Moment hierarchy for the transverse-field Ising antiferromagnet on a modulated kagome lattice, J = (1, 0.8), h = 0.6

Spins 1/2 with Pauli matrices X, Y, Z sit on an infinite kagome lattice with a periodic pattern of couplings. Its 2D cell has nine sites (A1 to A6, B1 to B3), and B2(0,1) is B2 shifted by (0,1) cells. Each cell's 18 bonds form two symmetry classes:
class 1, J₁ = 1: A1–A2, A1–A3, A2–A5, A3–A4, A4–A6, A5–A6 (making hexagons)
class 2, J₂ = 0.8: A1–B1, A1–B3, A2–B1, A2–B2, A3–B2(0,1), A3–B3, A4–B1(1,0), A4–B2(0,1), A5–B2, A5–B3(1,−1), A6–B1(1,0), A6–B3(1,−1) (making a connected net)
H = Σ J ZᵢZⱼ − h Σ Xᵢ counts each bond once, with h = 0.6. Bound the ground-state energy per site, e.

Bounds and proved ranges are rounded outwards (lower ends down, upper ends up). Gaps and percentages come from the printed numbers.

Let z₁, z₂ be the means of ⟨ZZ⟩ over each class and x(A), x(B) those of ⟨X⟩ over each letter's sites. Then e = (2/3)z₁ + (16/15)z₂ − 0.4 x(A) − 0.2 x(B). Squares give a first bound. Products are symmetrized, so that anticommuting strings cancel, and a string outside H is bounded by ±1.
Call A1 site 0 and A2, A3, B1, B3 sites 1 to 4, with T₁ = Z₀Z₁+Z₀Z₂, T₂ = Z₀Z₃+Z₀Z₄ and T₃ = X₀. For V = −2.33 − 0.76 T₁ − 0.6 T₂ + T₃,
  0 ≤ V² = 5.4289 + 3.5416 T₁ + 2.796 T₂ − 4.66 T₃ + 0.5776 T₁² + 0.912 T₁T₂ − 1.52 T₁T₃ + 0.36 T₂² − 1.2 T₂T₃ + T₃².
On average T₁ = 2z₁, T₂ = 2z₂, T₃ = x(A), T₁² ≤ 4, T₁T₂ ≤ 2 + 2z₂, T₁T₃ = 0, T₂² ≤ 4, T₂T₃ = 0 and T₃² = 1, so 7.0832 z₁ + 7.416 z₂ − 4.66 x(A) ≥ −12.0033.
Call B1 site 0 and A1, A2, A4(−1,0), A6(−1,0) sites 1 to 4, with T₁ = Z₀Z₁+Z₀Z₂+Z₀Z₃+Z₀Z₄ and T₂ = X₀. For V = −1.89 − 0.53 T₁ + T₂,
  0 ≤ V² = 3.5721 + 2.0034 T₁ − 3.78 T₂ + 0.2809 T₁² − 1.06 T₁T₂ + T₂².
On average T₁ = 4z₂, T₂ = x(B), T₁² ≤ 12 + 4z₁, T₁T₂ = 0 and T₂² = 1, so 1.1236 z₁ + 8.0136 z₂ − 3.78 x(B) ≥ −7.9429.
Multiplying by 0.08573 and 0.05291 and adding gives e ≥ −1.44931 + R, with the remainder R = −0.00003 z₁ + 0.0069 z₂ − 0.0005 x(A) − 0.0000002 x(B) (rounded away from zero). Since z₁ ≤ 1, z₂ ≥ −1, x(A) ≤ 1 and x(B) ≤ 1, R ≥ −0.00744. So e ≥ −1.4568.

Any state bounds e from above. These repeat a unit along the given cell vectors, perhaps with commuting or disjoint gates on top, so that interval arithmetic can evaluate them on the infinite lattice.
optimized unit | repeated by | e ≤
nine unentangled spins | (1,0) (0,1) | −0.9266
nine spins with 18 commuting gates exp(−iθSᶻSᶻ), one a bond, in local axes | (1,0) (0,1) | −0.9482
one 16-site and one 11-site cluster | (1,0) (1,−3) | −0.9455
two 9-site clusters joined by six 3-site gates | (1,0) (1,−2) | −0.9610

The matrix ⟨P†Q⟩ over any list of operators is positive semidefinite in every state. A ground state averaged over symmetries keeps its energy, so entries can be equated under translations and 12 point operations, and many vanish or coincide by spin symmetries and time reversal. Optimizing over the remaining entries, or moments, is a semidefinite program, whose dual certificate is verified in interval arithmetic. Lists are centred on A1 and B1, with 1 included, and reach is the sum of an operator's sites' distances from the centre, in bonds. For example, with A1, A2, B1, A3 as sites 0 to 3, the matrix's real part includes
P \ Q | Z₀ | Z₁ | Z₂ | Z₃ | iY₀
Z₀ | 1 | z₁ | z₂ | z₁ | x(A)
Z₁ | z₁ | 1 | z₂ | ⟨Z₁Z₃⟩ | 0
Z₂ | z₂ | z₂ | 1 | ⟨Z₂Z₃⟩ | 0
Z₃ | z₁ | ⟨Z₁Z₃⟩ | ⟨Z₂Z₃⟩ | 1 | 0
iY₀ | x(A) | 0 | 0 | 0 | 1

rung | operators added (how many at each centre) | moments | e ≥ | relative gap to −0.9610 | uncertified z₁, z₂, x(A), x(B) | seconds
1 | X, Y, Z to reach 1 (15+15); H's own bond strings to reach 1 (4+4) | 31 | −1.0688 | 11% | −0.61, −0.30, 0.53, 0.65 | <0.1
2 | X, Y, Z to reach 2 (39+39); H's own bond strings to reach 3 (14+14) | 150 | −1.0294 | 7.1% | −0.59, −0.20, 0.63, 0.82 | <0.1
3 | other Pauli strings on bonds to reach 2 (48+48) | 421 | −0.9783 | 1.8% | −0.63, −0.14, 0.57, 0.88 | 0.2
4 | products of spins two steps apart to reach 2 (108+108) | 1110 | −0.9726 | 1.2% | −0.63, −0.14, 0.57, 0.89 | 1
5 | three-spin products to reach 2 (162+162) | 1288 | −0.9711 | 1.1% | −0.63, −0.13, 0.57, 0.89 | 4
6 | X, Y, Z to reach 3 (81+81); H's own bond strings to reach 4 (18+18); other Pauli strings on bonds to reach 3 (112+112) | 4164 | −0.9678 | 0.71% | −0.64, −0.13, 0.56, 0.89 | 23
Three-spin products live on connected triples.

Starting from rung 5's −0.9711, each group of operators is either dropped or extended by one shell, and the extensions' gains were used to choose rung 6:
operators | e ≥ if dropped | next reach (how many) | moments | e ≥ if extended
X, Y, Z | −0.9712 | 3 (81+81) | 2876 | −0.9687
H's own bond strings | −0.9712 | 4 (18+18) | 1477 | −0.9710
other Pauli strings on bonds | −0.9715 | 3 (112+112) | 2785 | −0.9691
products of spins two steps apart | −0.9719 | 3 (180+180) | 3081 | −0.9706
three-spin products | −0.9726 | not run | – | –
Dropping three-spin products costs most, 0.0015 or 15% of that rung's gap. Of the extensions that were run, that of X, Y, Z gains most, 0.0024 or 24% of that rung's gap. Adding other Pauli strings on bonds gained 0.0511 at first, but only 0.0004 of that is lost by dropping them now.

Rung 6 raises the −1.4568 worked out above to −0.9678, with a separate certificate that isn't printed. So −0.9678 ≤ e ≤ −0.9610, which is 0.0344 to 0.0412 below the unentangled state's −0.9266. Diagonalizing 9 sites with periods (1,0) (0,1) gives an uncertified −0.9704, which the lower bound rules out for the infinite lattice. Minimizing and maximizing a mean under rung 5 and e ≤ −0.9610 bounds it too.
symmetry-averaged mean | rung 6, uncertified | best trial state | proved range
z₁ | −0.638 | −0.697 | −0.826 to −0.409
z₂ | −0.132 | −0.097 | −0.241 to −0.051
x(A) | 0.559 | 0.518 | not run
x(B) | 0.891 | 0.925 | 0.754 to 0.973
ZZ on A1–A4 (2 steps) | 0.548 | not run | 0.160 to 0.808
ZZ on A1–A4(−1,0) (2 steps) | 0.026 | not run | −0.404 to 0.778
ZZ on A1–A6 (3 steps) | −0.523 | not run | −0.833 to 0.033
ZZ on A1–B2(−1,1) (3 steps) | −0.010 | not run | not run
ZZ on A1–A1(1,0) (4 steps) | 0.013 | not run | not run

At other values of h, rung 5 and a state with commuting gates, its repeating unit and angles chosen afresh for each row, give these bounds, beside the rung's uncertified means:
h | e ≥ | e ≤ | relative gap | z₁ | z₂ | x(A) | x(B) | ZZ on A1–A4
0 | −0.6667 | −0.6666 | 0.015% | −1.00 | 0.00 | 0.00 | 0.00 | 1.00
0.2 | −0.7450 | −0.7427 | 0.31% | −0.95 | −0.02 | 0.19 | 0.98 | 0.94
0.4 | −0.8467 | −0.8367 | 1.2% | −0.81 | −0.08 | 0.39 | 0.93 | 0.77
0.8 | −1.1145 | −1.0782 | 3.4% | −0.50 | −0.17 | 0.69 | 0.88 | 0.37
1 | −1.2716 | −1.2313 | 3.3% | −0.40 | −0.18 | 0.77 | 0.89 | 0.25
1.4 | −1.6121 | −1.5893 | 1.4% | −0.29 | −0.17 | 0.86 | 0.92 | 0.14